The ground-state spin of spins 2 on a gyroelongated pentagonal pyramid

All 11 sites have spin s = 2. H = Σ J Sᵢ·Sⱼ over 25 bonds:
J = 3 on 1–11, 2–11, 3–11, 4–11, 5–11
J = 1 on the path 1–2–…–10, 1–5, 1–6, 1–7, 2–7, 2–8, 3–8, 3–9, 4–9, 4–10, 5–10, 6–10
Without diagonalizing, which total spin from 0 to 22 has the least energy E(S)? M is the total Sᶻ.

Bounds are rounded outwards (lower ones down, upper ones up). Differences and the percentage come from the printed bounds.

Lieb–Mattis fails on the loop 1–2–7–1, with its 3 antiferromagnetic bonds. A best collinear state turns 6, 7, 9, 11 down and frustrates 10 bonds, for an energy −140 + 2×40 = −60 and |M| = 6. Others tie with it at |M| = 2.

S(A) sums the spins on the sites A, and a ⊗ b → c gives the sizes of two spins and of their sum. In a coupled state Sᵢ acts as gᵢS(A) (projection theorem), with g = 1 at first. Joining A to B adds the energy K times the product S(A)·S(B), where K = Σ J gᵢgⱼ over the bonds between them:
  Align S(1,3,5) to 6: g = 1/3, inner bonds 1×4 = 4.
  Align S(2,4) to 4: g = 1/2.
  Align S(7,9) to 4: g = 1/2.
  Align S(8,10) to 4: g = 1/2.
  S(1,3,5) with S₆, 6 ⊗ 2 → 4: product (20 − 42 − 6)/2 = −14, K = 2×1×(1/3) = 2/3, energy −28/3; g scales by (42 − 14)/20 = 7/5 and −2/5.
  S(1,3,5,6) with S(2,4), 4 ⊗ 4 → 8: product (72 − 20 − 20)/2 = 16, K = 4×1×(7/15)×(1/2) = 14/15, energy 224/15; g scales by 1/2 and 1/2.
  S(7,9) with S(8,10), 4 ⊗ 4 → 4: product (20 − 20 − 20)/2 = −10, K = 3×1×(1/2)×(1/2) = 0.75, energy −7.5; g scales by 1/2 and 1/2.
  S(1…6) with S₁₁, 8 ⊗ 2 → 6: product (42 − 72 − 6)/2 = −18, K = 3×3×(7/30) + 2×3×(1/4) = 3.6, energy −64.8; g scales by (72 − 18)/42 = 9/7 and −2/7.
  S(1…6,11) with S(7,8,9,10), 6 ⊗ 4 → 2: product (6 − 42 − 20)/2 = −28, K = 4×1×(1/4)×(3/10) + 4×1×(1/4)×(9/28) + 2×1×(−9/35)×(1/4) = 69/140, energy −13.8.
So min E ≤ 4 − 28/3 + 224/15 − 7.5 − 64.8 − 13.8 = −76.5, with S = 2. A matrix-product state certifies E(2) ≤ −83.125. Any sector with a lower bound above that is out.

Split H − 6M into solvable pieces, whose minima add up to a lower bound. M′ is a piece's own M:
  S₁₁·S(1…5) is least at 2 ⊗ 10 → 8: −22
  0.5 S(1,2,11)² − 1.5M′ is least at spin 1: 0.5×2 − 1.5×1 = −0.5; likewise S(1,5,11)², S(2,3,11)², S(3,4,11)² and S(4,5,11)²
  0.5 S(1,6,7)² − 3M′ is least at spin 2: 0.5×6 − 3×2 = −3; likewise S(2,7,8)², S(3,8,9)², S(4,9,10)² and S(5,6,10)²
Bonds in several pieces get their full J: 3×1 = 3 on 1–11 (and bonds equivalent by symmetry). The pieces' fields total 3 + 2×1.5 = 6 on 1…5; 2×3 = 6 on 6…10; 5×1.5 = 7.5 on 11. The field in excess on single spins costs at most 1.5×2 = 3. Subtract the squares' s(s+1) terms, 90. The sum is −22 − 5×0.5 − 5×3 − 3 − 90 = −132.5, so at M = S, E(S) ≥ −132.5 + 6S. That reaches −83.125 at S ≈ 8.23, and excludes S ≥ 9.

A moment bound minimizes ⟨H⟩ requiring only ⟨O†O⟩ ≥ 0 for spin polynomials O of a given degree (at degree 3, scalars and vectors on connected sites), and that S² acts as S(S+1) in the moments used. Optimality adds two facts about a sector's lowest state: ⟨[H, Sᵢ·Sⱼ×Sₖ]⟩ = 0, and ⟨[O, [H, O]]⟩ ≥ 0 for O = Σ c Sᵢ·Sⱼ. Certified bounds on E(S) (costs are for S = 2), with a dash where one wasn't run:
S | multiplets | degree 1 (9 moments, <0.1 s) ≥ | degree 2 (189, 0.2 s) ≥ | + optimality (189, 0.3 s) ≥ | + degree 3 (1794, 6 s) ≥ | trial ≤
0 | 86,725 | −104.095 | −84.750 | −84.269 | −82.882 | –
1 | 249,700 | −106.056 | −85.657 | −85.193 | −83.817 | −82.889
2 | 383,251 | −106.573 | −85.817 | −85.382 | −84.016 | −83.125
3 | 473,935 | −106.327 | −85.201 | −84.826 | −83.496 | −82.656
4 | 515,955 | −105.343 | −83.809 | −83.506 | −82.255 | –
5 | 511,445 | −103.630 | −81.676 | – | – | –
6 | 469,040 | −101.189 | −78.827 | – | – | –
7 | 401,291 | −98.023 | −75.264 | – | – | –
8 | 321,695 | −94.131 | −70.983 | – | – | –
The spins not listed are already excluded.

Degree 1 removes none; degree 2 removes S = 5 to 8; optimality removes none; degree 3 removes S = 0 and 4. E(2) is enclosed to 0.891 (1.1% of 83.125). The bounds don't decide among S = 1, 2 and 3. The trial energy for S = 1 is 0.236 above that for 2, and E(1) is enclosed to 0.928.

Uncertified mean ⟨Sᶻᵢ⟩ at M = S = 2 in the last relaxation (trial state in brackets): 1.20 (1.21) on {1…5}, −0.53 (−0.55) on {6…10}, −1.32 (−1.33) on {11}. Over all sites they add up to M, apart from rounding.